Covering a molecule with small reduced density matrices: 11 electrons in 9 orbitals of the radical [CH]1C=CO1 with its C1–O bond stretched to 2.20 Å

The radical C₃H₃O (SMILES [CH]1C=CO1, with its heavy atoms numbered from the left), with its C1–O bond stretched from 1.40 to 2.20 Å. Bond lengths in Å: C1–C2 1.31; C3–O 1.21. We keep 11 electrons in 9 localized ROHF/6-31G orbitals of the doublet, and freeze the other 18. Filled in the mean field: 1 = σ(C1–C2), 2 = sp(O), 3 = p(O), 4 = π(C3–O), 5 = π(C1–C2). Half filled: 6 = sp(C1). Empty: 7 = π*(C1–C2), 8 = π*(C3–O), 9 = σ*(C1–C2).

H = Σ h_pq E_pq + ½ Σ (pq|rs)(E_pq E_rs − δ_qr E_ps), where E_pq = a_p†a_q + b_p†b_q, and a and b annihilate up and down electrons. Our bounds are for this finite model, defined by these rounded integrals, with h_pq = h_qp, (pq|rs) = (qp|rs) = (rs|pq) and all others zero. Repulsion integrals under 15 were replaced by their mean field. All energies are in millihartree.
h11 = −4586, h22 = −5299, h33 = −4957, h44 = −4603, h55 = −3618, h66 = −3742, h77 = −3400, h88 = −3837, h99 = −3178, h12 = −3, h13 = 39, h16 = −147, h19 = −56, h23 = 124, h26 = 146, h36 = −161, h45 = −16, h47 = −89, h48 = 664, h57 = −76, h58 = −47, h69 = −96, h78 = 129
(11|11) = 758, (11|22) = 230, (11|33) = 256, (11|44) = 255, (11|55) = 504, (11|66) = 484, (11|77) = 521, (11|88) = 283, (11|99) = 680, (22|22) = 872, (22|33) = 708, (22|44) = 592, (22|55) = 220, (22|66) = 273, (22|77) = 220, (22|88) = 468, (22|99) = 223, (33|33) = 739, (33|44) = 578, (33|55) = 241, (33|66) = 291, (33|77) = 239, (33|88) = 471, (33|99) = 247, (44|44) = 580, (44|55) = 251, (44|66) = 263, (44|77) = 240, (44|88) = 510, (44|99) = 248, (55|55) = 444, (55|66) = 384, (55|77) = 455, (55|88) = 284, (55|99) = 489, (66|66) = 604, (66|77) = 454, (66|88) = 256, (66|99) = 478, (77|77) = 505, (77|88) = 264, (77|99) = 524, (88|88) = 545, (88|99) = 280, (99|99) = 665
(15|15) = 61, (16|16) = 40, (17|17) = 27, (19|19) = 141, (23|23) = 108, (24|24) = 72, (28|28) = 48, (34|34) = 26, (36|36) = 21, (48|48) = 154, (56|56) = 15, (57|57) = 132, (58|58) = 23, (59|59) = 26, (67|67) = 29, (69|69) = 32, (79|79) = 40
(11|16) = −23, (11|23) = −25, (11|36) = −33, (11|45) = −19, (11|47) = −16, (11|48) = 22, (11|58) = −55, (11|69) = 24, (11|78) = 20, (22|16) = 22, (22|26) = −47, (22|36) = 70, (22|47) = 31, (22|48) = −205, (22|58) = 34, (22|78) = −24, (33|16) = 25, (33|26) = −29, (33|36) = 72, (33|47) = 27, (33|48) = −162, (33|58) = 34, (33|69) = 16, (33|78) = −20, (44|16) = 19, (44|26) = −24, (44|36) = 52, (44|47) = 25, (44|48) = −104, (44|58) = 45, (44|78) = −16, (55|19) = −15, (55|23) = −19, (55|36) = −21, (55|48) = 29, (55|57) = −22, (55|58) = −38, (55|69) = 16, (55|78) = 20, (66|16) = 38, (66|19) = 96, (66|23) = −37, (66|36) = −47, (66|45) = −18, (66|47) = −19, (66|57) = 108, (66|58) = −25, (77|19) = 20, (77|23) = −22, (77|36) = −30, (77|45) = −17, (77|47) = −18, (77|48) = 19, (77|57) = 23, (77|58) = −44, (77|78) = 15, (88|19) = −22, (88|26) = −15, (88|36) = 37, (88|45) = 25, (88|47) = 17, (88|57) = −35, (88|58) = 53, (88|69) = 17, (99|16) = −21, (99|23) = −23, (99|36) = −32, (99|45) = −18, (99|47) = −16, (99|48) = 25, (99|58) = −53, (99|69) = 16, (99|78) = 23
(15|18) = −15, (15|67) = 16, (15|79) = 45, (16|19) = 19, (16|57) = 18, (16|69) = 21, (17|59) = 25, (19|57) = 103, (19|69) = −20, (19|78) = −24, (24|28) = −56, (26|48) = 16, (34|38) = −17, (36|48) = −24, (45|48) = 21, (48|57) = −18, (56|67) = 20, (57|69) = −20, (57|78) = −29

We want to raise a lower bound on the energy E of the lowest doublet by treating small clusters of orbitals exactly. Which clusters should they be, and how much does it matter that they agree where they overlap? The variational 2-RDM (two-electron reduced density matrix) lower bound, or bootstrap, is a semidefinite program. Its unknowns are the one- and two-body moments (expectation values), and it minimizes ⟨H⟩ under conditions that the true state meets. The moments that it finds, the minimizer, need not be those of any state. They can be taken real, and averaged over spin rotations and the changes of orbitals' signs that leave H unchanged. For an open shell, averaging over rotations makes the program smaller but the bound weaker. We start with the sum rules ⟨N⟩ = 11, ⟨E_pq N⟩ = 11⟨E_pq⟩ and ⟨S²⟩ = ¾, and with ⟨O†O⟩ ≥ 0 for every O that removes two electrons (the P condition), adds two (Q) or moves one (G). At each step we try several further conditions, and keep the cheapest that gains at least half as much as the best.

For orbital 1, say, α1 = a1†a1, β1 = b1†b1, α1′ = 1 − α1, n1 = E11, S1 is its spin, and s1 and d1 project on single and double occupation. A configuration lists the number of electrons in each orbital. The upper bound comes from a truncated configuration-interaction (CI) trial state, here CISDT (up to three electrons moved from 222221000), at −28438.049. Its main configurations, with their weights rounded down, are 222221000 89.9%, 222021020 2.9%, 222201200 2.7%, 222211100 1.6%, 122211101 0.66%, 222121010 0.39%. We build several such states with the help of full CI, which is affordable here, and pick one with a small error. Full CI also guides the search, by showing how much is left to gain. Numbers are computed in floating point unless they are called proved. Proved bounds are rounded outwards. Unproved energies and gains can be off by 1 in their last digit, as we round them so that they add up. Working uses the printed numbers, an expectation value given without working uses the unrounded moments, and a 0 may be a small number rounded.

Step 1. P, Q and G give −28455.401, which leaves a gap of 17.352. We show a few of the moments, rounded, in units of 10⁻³. We mostly pick ones that differ a lot from the trial state's, or that a test below depends on.
moment | meaning | trial state | minimizer
d8 | π*(C3–O) doubly occupied | 32 | 45
d9 | σ*(C1–C2) doubly occupied | 2 | 5
n7 | electrons in π*(C1–C2) | 88 | 130
n8 | electrons in π*(C3–O) | 74 | 108
S6·S8 | spin correlation of sp(C1) and π*(C3–O) | 1 | 15
S7·S9 | spin correlation of π*(C1–C2) and σ*(C1–C2) | −3 | −7
E75² | a pair from π(C1–C2) to π*(C1–C2) | −314 | −378
Against the trial state, the minimizer changes the terms of H that move no electrons by +37.95. Among the others, it saves most on moving a pair from π(C1–C2) to π*(C1–C2) (−8.38), then a pair from π(C3–O) to π*(C3–O) (−6.93), then two electrons from σ(C1–C2) and π(C1–C2) to π*(C1–C2) and σ*(C1–C2) (−6.10).

Erdahl's T1 condition is ⟨O†O + OO†⟩ ≥ 0 for any sum O of products of three annihilators. The three-body terms cancel. T2 is like T1, but for products of a creator followed by two annihilators. The negative eigenvalues of the whole T1 matrix, over spin orbitals, add up to −342 in those units, with most weight on products of the orbitals 567 (10%), 468 (7%), 578 (5%) and 149 (5%). Those of T2 add up to −1476, led by 5†56 (3%), 5†57 (3%), 6†57 (2%) and 7†67 (2%).

To find the numbered tests, we scan thousands of simple inequalities at the minimizer, and pick a few that it breaks, favouring short ones with a large estimated gain.

(1) The spin of sp(C1) can couple to π*(C3–O) only while that holds one electron, and S6·S8 is −¾ in a singlet and ¼ in a triplet. So S6·S8 ≤ ¼ s8.
⟨¼ s8 − S6·S8⟩ = ¼(17) − 15 = −10.75, which is impossible. The trial state gives 1.7.

(2) The spin of σ*(C1–C2) can't pair fully with σ(C1–C2) and π*(C1–C2) at once. They have spin j ≤ 1, and its product with a spin ½ is at least −(j + 1)/2. So S9·(S1 + S7) ≥ −s9.
⟨s9 + S1·S9 + S7·S9⟩ = 7 + (−4) + (−7) = −4, which is impossible. The trial state gives 1.4.

We can ask that a few orbitals have a positive reduced density matrix, with only the electron numbers and spins that the other orbitals can complete. Its higher moments are new unknowns, shared with any other condition on those orbitals.
A condition's cost is its number of Lagrange multipliers: one for an equation or inequality, and r(r + 1)/2 for each spin block with r rows, which makes 10044 for P, Q and G. Its least eigenvalue is that of its matrix at the current minimizer, in the moments' units, with a row for each distinct product of operators. Its gain is the rise in the bound when we add it and solve again. A density matrix has a row for each allowed state. Higher moments are chosen to make the least eigenvalue as large as possible, even where kept conditions share them.
We rank the small sets of orbitals by an estimate of their gain, and try the leading ones and a few others.
condition | cost | least eigenvalue | gain
density matrix of {6,8} | 15 | −5.4 | 0.076
density matrix of {1,2,4} | 105 | 0 | 0.000
density matrix of {1,7,9} | 105 | −0.18 | 0.714
density matrix of {4,7,8} | 105 | −0.58 | 0.707
density matrix of {5,6,7} | 105 | −1.6 | 1.123
We keep the density matrix of {5,6,7}, and the gap falls to 16.229.

T2′ extends T2 by letting each of its two squares add its own single annihilators, on any of the same orbitals, to O. Braces limit O to some orbitals. Doublet or quartet limits O to that spin. Occupation probabilities are only the diagonal of a density matrix: each pattern of up and down electrons on the orbitals gets a nonnegative probability. Three-positivity is ⟨O†O⟩ ≥ 0 for every O with terms of degree one and three, with the three-body moments as new unknowns.
How much of that density matrix was needed? Each of these follows from it, and is tried in its place.
condition | cost | least eigenvalue | gain | part of its gain
occupation probabilities of {5,6,7} | 36 | 0.04 | 0.000 | 0%
T1 on {5,6,7} | 37 | −13 | 0.761 | 68%
quartet T2 on {5,6,7} | 45 | −2.5 | 0.036 | 3%
density matrices of {5,6}, {5,7} and {6,7} | 45 | 0.13 | 0.000 | 0%
T2′ on {5,6,7} | 606 | −20 | 0.950 | 85%
T1 on {5,6,7} plus T2′ on {5,6,7} | 643 | – | 0.950 | 85%
three-positivity on {5,6,7} | 1094 | −12 | 1.037 | 92%

Step 2. The unit is now 10⁻⁴.
moment | meaning | trial state | minimizer
d9 | σ*(C1–C2) doubly occupied | 24 | 54
n7 | electrons in π*(C1–C2) | 882 | 1289
S6·S8 | spin correlation of sp(C1) and π*(C3–O) | 9 | 152
S7·S9 | spin correlation of π*(C1–C2) and σ*(C1–C2) | −30 | −75
E84² | a pair from π(C3–O) to π*(C3–O) | −3346 | −3790

(3) W = S7·S9 − S5·S9 vanishes unless σ*(C1–C2) has an unpaired electron. If only orbital 7 has one too, W ≥ −¾, and if only 5 has, W ≥ −¼. If both have, W is 0 in the quartet and ±½√3 in the doublets. So, rounding down, W ≥ −⅞ s9.
⟨⅞ s9 + S7·S9 − S5·S9⟩ = ⅞(71) + (−75) − 26 ≈ −39, which is impossible. The trial state gives 23.3.

(4) An odd number of electrons in π*(C1–C2) leaves a net spin. With Y = n7 − 1 and T = S7 + 2 S9, Y + 2Tz is odd, so its square is at least 1, and averaging over rotations gives 3Y² + 4T² ≥ 3.
⟨Y²⟩ = ⟨1 − n7 + 2 d7⟩ = 10000 − 1289 + 2(411) = 9533
⟨T²⟩ = ⟨¾ s7 + 3 s9 + 4 S7·S9⟩ = ¾(466) + 3(71) + 4(−75) = 262.5
⟨3Y² + 4T² − 3⟩ = 3(9533) + 4(262.5) − 30000 = −351, which is impossible. The trial state gives 475.

An independent density matrix keeps its higher moments to itself, which matters only if it has two or more orbitals in common with another.
condition | cost | least eigenvalue | gain if independent | gain
density matrix of {7,9} | 15 | −3.7 | – | 0.133
density matrix of {1,5,9} | 105 | −1.8 | – | 1.048
density matrix of {1,7,9} | 105 | −2.2 | – | 0.937
density matrix of {4,7,8} | 105 | −5.6 | – | 0.688
density matrix of {5,6,8} | 105 | −14 | 0.125 | 0.125
density matrix of {5,7,9} | 105 | −1.5 | 0.256 | 0.256
We keep the density matrix of {1,5,9}, and the gap falls to 15.181.

Step 3.
moment | meaning | trial state | minimizer
d8 | π*(C3–O) doubly occupied | 316 | 444
n8 | electrons in π*(C3–O) | 737 | 1129
S6·S8 | spin correlation of sp(C1) and π*(C3–O) | 9 | 147
E87 | an electron from π*(C1–C2) to π*(C3–O) | −245 | −491
E75² | a pair from π(C1–C2) to π*(C1–C2) | −3143 | −3644

The negative eigenvalues of T1 add up to −3258, led by 468 (8%), 578 (6%), 458 (6%) and 149 (6%). Those of T2 add up to −13606, led by 8†68 (2%), 5†57 (2%), 7†48 (2%) and 7†57 (2%).

(5) This tests the amplitude for moving an electron from π*(C1–C2) to π*(C3–O) with the T2 operators u = b8†a7a8, v = b7†a7a8 and w = b8†a5a8, writing (u,v) for ⟨u†v + vu†⟩.
(u,u) = ⟨α7α8β8′ + α7′α8′β8⟩ = ⟨½ n8 − d8 + ⅔ S7·S8⟩ = ½(1129) − 444 + ⅔(−54) = 84.5
(v,v) = ⟨α7β7′α8 + α7′β7α8′⟩ = ⟨½ n7 − d7 + ⅔ S7·S8⟩ = ½(1271) − 420 + ⅔(−54) = 179.5
(w,w) = ⟨α5α8β8′ + α5′α8′β8⟩ = ⟨½ n8 − d8 + ⅔ S5·S8⟩ = ½(1129) − 444 + ⅔(−34) ≈ 98
(u,v) = ⟨b8†b7 − b8†b7α7 − b8†b7α8⟩ = ⟨½ E87 − ½ E87n8 − ½ n7E87⟩ = ½(−491) − ½(−74) − ½(−88) = −164.5
(u,w) = ⟨a7†a5α8 − a7†a5β8⟩ = ⟨−⅙ E75n8 − ⅓ E85E78⟩ = −⅙(145) − ⅓(−275) = 67.5
(v,w) = ⟨−a7†b8†b7a5⟩ = ⟨−⅙ E85n7 − ⅓ E75E87⟩ = −⅙(165) − ⅓(56) ≈ −46
For O = 3u + 2v − w, (O,O) = 9(84.5) + 4(179.5) + 98 + 12(−164.5) − 6(67.5) − 4(−46) = −618.5, which is impossible. The trial state gives 488.

condition | cost | least eigenvalue | gain if independent | gain
density matrix of {1,6,9} | 105 | −1.9 | 0.630 | 0.792
density matrix of {1,7,9} | 105 | −1.0 | 0.297 | 0.335
density matrix of {4,7,8} | 105 | −5.7 | – | 0.721
density matrix of {5,7,8} | 105 | −4.5 | 1.057 | 1.297
We keep the density matrix of {5,7,8}, and the gap falls to 13.884.

Step 4.
moment | meaning | trial state | minimizer
d9 | σ*(C1–C2) doubly occupied | 24 | 56
n8 | electrons in π*(C3–O) | 737 | 1105
S6·S8 | spin correlation of sp(C1) and π*(C3–O) | 9 | 147
S7·S9 | spin correlation of π*(C1–C2) and σ*(C1–C2) | −30 | −63
E75² | a pair from π(C1–C2) to π*(C1–C2) | −3143 | −3616
Against the trial state, the minimizer changes the terms of H that move no electrons by +37.53. Among the others, it saves most on moving a pair from π(C1–C2) to π*(C1–C2) (−6.25), then a pair from π(C3–O) to π*(C3–O) (−5.93), then two electrons from σ(C1–C2) and π(C1–C2) to π*(C1–C2) and σ*(C1–C2) (−4.35).

(6) W = 2 S7·S9 + S6·S9 vanishes unless σ*(C1–C2) has an unpaired electron. If only orbital 7 has one too, W ≥ −3/2, and if only 6 has, W ≥ −¾. If both have, W is ¾ in the quartet and −¾ ± ½√3 in the doublets. So, rounding down, W ≥ −(13/8) s9.
⟨(13/8) s9 + 2 S7·S9 + S6·S9⟩ = (13/8)(64) + 2(−63) + (−43) = −65, which is impossible. The trial state gives 62.

condition | cost | least eigenvalue | gain if independent | gain
density matrix of {1,6,9} | 105 | −2.3 | 0.620 | 0.771
density matrix of {1,7,9} | 105 | −1.3 | 0.357 | 0.388
density matrix of {2,6,9} | 105 | −0.01 | – | 0.000
density matrix of {4,5,7} | 105 | −3.2 | 0.297 | 0.337
density matrix of {4,7,8} | 105 | −1.4 | 0.119 | 0.182
density matrix of {6,7,9} | 105 | −1.6 | 0.175 | 0.175
We keep the density matrix of {1,6,9}, and the gap falls to 13.113.

In one more step we solve with 3 conditions, but the one that we would keep narrows the gap by only 3%. We stop without it.

These four additions cost 420. Leaving out each addition in turn would lose 1.777, 1.125, 1.276 and 0.771. For comparison, P, Q and G would leave 8.793 with all of T1 at a cost of 32490, or 4.141 with all of T2′ at a cost of 332028.

For the member of the multiplet with Sz = S, which S₊ annihilates, instead of the average over rotations, P, Q and G alone would cost 29151 and leave an energy gap of 12.191.

For the conditions that we kept, the Lagrange multipliers write H as a constant plus terms with nonnegative expectation values (a sum-of-squares certificate, too long to print). Rounding them and the trial state, checking in exact arithmetic and rounding the result outwards proves −28451.163 ≤ E ≤ −28438.049.
Evaluating the certificate in the trial state shows where the remaining gap is, rounded so as to add up: 0.739 in P, 1.998 in Q, 8.746 in G, 0.335 in the density matrix of {5,6,7}, 0.417 in the density matrix of {1,5,9}, 0.442 in the density matrix of {5,7,8} and 0.436 in the density matrix of {1,6,9}. Full CI gives −28441.596, so 3.547 of the gap is the trial state's own error.